A self-gravitating Bose mixture of 6 + 2 particles with masses 1 and 3

In the 3D continuum (ħ = 1), 6 bosons A of mass 1 and 2 bosons B of mass 3 attract through −g/r, with g = 1 for AA, 9 for BB and 3 for AB. Bound the lowest energy E at zero total momentum.

Final and intermediate bounds are rounded outwards (lower ones down, upper ones up). Gaps come from the printed bounds.

1. Sharing the kinetic energy. Give like pairs k = (pᵢ − pⱼ)/2, and unlike ones, with i in A, k = xpᵢ − ypⱼ, where x + y = 1. Each k is conjugate to its pair's separation, so if the kinetic energy is Σ ak², H is a sum of hydrogen atoms, each at least −g²/(4a). Let S and S′ be each species' sum of p², and ±Q its total momentum. Then Σ k² is (6S − Q²)/4 over AA, (2S′ − Q²)/4 over BB, and 2x²S + 6y²S′ + 2xyQ² over AB. Matching the kinetic energy fixes the three a. The best x below comes from a scan.
x = 3/4: (1/6)(6S − Q²)/4 + (1/6)(2S′ − Q²)/4 + (2/9)(9S/8 + 3S′/8 + 3Q²/8) = S/2 + S′/6,
so E ≥ −(15·1²/(1/6) + 9²/(1/6) + 12·3²/(2/9))/4 = −265.5.
x = 0.82: (631/6936)(6S − Q²)/4 + (1583/6936)(2S′ − Q²)/4 + (625/2312)(1.3448S + 0.1944S′ + 0.2952Q²) = S/2 + S′/6,
so E ≥ −(15·1²/(631/6936) + 9²/(1583/6936) + 12·3²/(625/2312))/4 ≥ −229.9.

2. Local energy. For ψ > 0, E is at least the least Hψ/ψ (Barta). Take a product of e^(−cr) over pairs, with c = μg and μ the reduced mass. Every 1/r cancels, each pair leaves −c²/(2μ), and each angle leaves −w cos θ, with w the product of the corner's two c over its mass. Maximize each triangle's three angles together. With unit vectors eᵢ along the opposite sides, taken round the triangle, Σ wᵢ cos θᵢ = w₁w₂w₃(Σ 1/wᵢ² − |Σ eᵢ/wᵢ|²)/2. Drop the square, unless one 1/w outweighs the other two: then the maximum is on a line, the two larger w less the smallest. Here c = 1/2 for AA, 27/2 for BB and 9/4 for AB, and the pairs leave −15·(1/4) − 243/4 − 12·(27/8) = −105.
20 triangles AAA: w = 1/4, 1/4, 1/4 give at most 3·(1/4)/2 = 0.375
30 triangles AAB: w = 9/8, 9/8, 27/16 give at most ((27/16)·(9/8)/(9/8) + (27/16)·(9/8)/(9/8) + (9/8)·(9/8)/(27/16))/2 ≤ 2.063
Six triangles ABB: w = 81/16, 81/8, 81/8 give at most 81/8 + 81/8 − 81/16 ≤ 15.19
So E ≥ −105 − 20·0.375 − 30·2.063 − 6·15.19 ≥ −265.6.

3. Product states. Any state bounds E from above, by −V²/(4T) after the best dilation, where V is its attraction and T its kinetic energy less the centre of mass's. N particles of mass m add N(1/m − 1/12)⟨p²⟩/2 to T. Clouds from e^(−ar) and e^(−br) have ⟨1/r₁₂⟩ = ab(a² + 3ab + b²)/(a + b)³, which is 5a/8 at a = b. For e^(−ar²/2) and e^(−br²/2) it's 2√(ab/(π(a + b))). T is 11/4 of an A's ⟨p²⟩ plus 1/4 of a B's.
With A in e^(−5r) and B in e^(−13r), T = (11/4)·25 + (1/4)·169 = 111 and V = 15·5·5/8 + 9·5·13/8 + 36·5·13·(5² + 3·5·13 + 13²)/18³ ≥ 276.08. So E ≤ −276.08²/(4·111) ≤ −171.6.
With A in e^(−r²/2) and B in e^(−3r²), T = 1.5·(11/4 + (1/4)·6) = 51/8 and V = (2/√π)(15·√(1/2) + 9·√3 + 36·√(6/7)) ≥ 67.166. So E ≤ −67.166²/(4·(51/8)) ≤ −176.9.

Result: −229.9 ≤ E ≤ −176.9. Relative to the trial state's total binding, 176.9, the gaps are 50.1% (shared kinetic energy at x = 3/4), 30.0% (shared kinetic energy at x = 0.82) and 50.1% (local energy). Alone, each species' energy is at least −N²(N − 1)mg²/16 (Hall–Post), or −45/4 − 243/4 in all, so mixing gains at least 104.9.

Second case. 6 bosons A of mass 1 and 2 bosons B of mass 3 attract through −g/r, with g = 1 for AA, 1 for BB and 1 for AB.

1. Sharing the kinetic energy.
x = 3/4: (1/6)(6S − Q²)/4 + (1/6)(2S′ − Q²)/4 + (2/9)(9S/8 + 3S′/8 + 3Q²/8) = S/2 + S′/6,
so E ≥ −(15·1²/(1/6) + 1²/(1/6) + 12·1²/(2/9))/4 = −37.5.
x = 0.7: (79/384)(6S − Q²)/4 + (47/384)(2S′ − Q²)/4 + (25/128)(0.98S + 0.54S′ + 0.42Q²) = S/2 + S′/6,
so E ≥ −(15·1²/(79/384) + 1²/(47/384) + 12·1²/(25/128))/4 ≥ −35.64.

2. Local energy. Here c = 1/2 for AA, 3/2 for BB and 3/4 for AB, and the pairs leave −15·(1/4) − 3/4 − 12·(3/8) = −9.
20 triangles AAA: w = 1/4, 1/4, 1/4 give at most 3·(1/4)/2 = 0.375
30 triangles AAB: w = 3/8, 3/8, 3/16 give at most 3/8 + 3/8 − 3/16 = 0.5625
Six triangles ABB: w = 9/16, 3/8, 3/8 give at most ((9/16)·(3/8)/(3/8) + (9/16)·(3/8)/(3/8) + (3/8)·(3/8)/(9/16))/2 = 0.6875
So E ≥ −9 − 20·0.375 − 30·0.5625 − 6·0.6875 = −37.5.

3. Product states. T is 11/4 of an A's ⟨p²⟩ plus 1/4 of a B's.
With A in e^(−3r) and B in e^(−5r), T = (11/4)·9 + (1/4)·25 = 31 and V = 15·5·3/8 + 5·5/8 + 12·3·5·(3² + 3·3·5 + 5²)/8³ ≥ 59.023. So E ≤ −59.023²/(4·31) ≤ −28.09.
With A in e^(−r²) and B in e^(−5r²/2), T = 1.5·((11/4)·2 + (1/4)·5) = 81/8 and V = (2/√π)(15·√1 + √(5/2) + 12·√(10/7)) ≥ 34.893. So E ≤ −34.893²/(4·(81/8)) ≤ −30.06.

Result: −35.64 ≤ E ≤ −30.06. Relative to the trial state's total binding, 30.06, the gaps are 24.8% (shared kinetic energy at x = 3/4), 18.6% (shared kinetic energy at x = 0.7) and 24.8% (local energy). Alone, each species' energy is at least −N²(N − 1)mg²/16 (Hall–Post), or −45/4 − 3/4 in all, so mixing gains at least 18.06.

Third case. 6 bosons A of mass 1 and 2 bosons B of mass 3 attract through −g/r, with g = 3 for AA, 2 for BB and 1 for AB.

1. Sharing the kinetic energy.
x = 3/4: (1/6)(6S − Q²)/4 + (1/6)(2S′ − Q²)/4 + (2/9)(9S/8 + 3S′/8 + 3Q²/8) = S/2 + S′/6,
so E ≥ −(15·3²/(1/6) + 2²/(1/6) + 12·1²/(2/9))/4 = −222.
x = 5/8: (73/294)(6S − Q²)/4 + (17/294)(2S′ − Q²)/4 + (8/49)(25S/32 + 27S′/32 + 15Q²/32) = S/2 + S′/6,
so E ≥ −(15·3²/(73/294) + 2²/(17/294) + 12·1²/(8/49))/4 ≥ −171.6.

2. Local energy. Here c = 3/2 for AA, 3 for BB and 3/4 for AB, and the pairs leave −15·(9/4) − 3 − 12·(3/8) = −165/4.
20 triangles AAA: w = 9/4, 9/4, 9/4 give at most 3·(9/4)/2 = 3.375
30 triangles AAB: w = 9/8, 9/8, 3/16 give at most 9/8 + 9/8 − 3/16 ≤ 2.063
Six triangles ABB: w = 9/16, 3/4, 3/4 give at most ((3/4)·(3/4)/(9/16) + (3/4)·(9/16)/(3/4) + (3/4)·(9/16)/(3/4))/2 ≤ 1.063
So E ≥ −165/4 − 20·3.375 − 30·2.063 − 6·1.063 ≥ −177.1.

3. Product states. T is 11/4 of an A's ⟨p²⟩ plus 1/4 of a B's.
With A in e^(−3r) and B in e^(−4r), T = (11/4)·9 + (1/4)·16 = 115/4 and V = 45·5·3/8 + 2·5·4/8 + 12·3·4·(3² + 3·3·4 + 4²)/7³ ≥ 114.98. So E ≤ −114.98²/(4·(115/4)) ≤ −114.9.
With A in e^(−r²) and B in e^(−3r²/2), T = 1.5·((11/4)·2 + (1/4)·3) = 75/8 and V = (2/√π)(45·√1 + 2·√(3/2) + 12·√1.2) ≥ 68.373. So E ≤ −68.373²/(4·(75/8)) ≤ −124.6.

Result: −171.6 ≤ E ≤ −124.6. Relative to the trial state's total binding, 124.6, the gaps are 78.2% (shared kinetic energy at x = 3/4), 37.7% (shared kinetic energy at x = 5/8) and 42.1% (local energy). Alone, each species' energy is at least −N²(N − 1)mg²/16 (Hall–Post), or −405/4 − 3 in all, so mixing gains at least 20.3.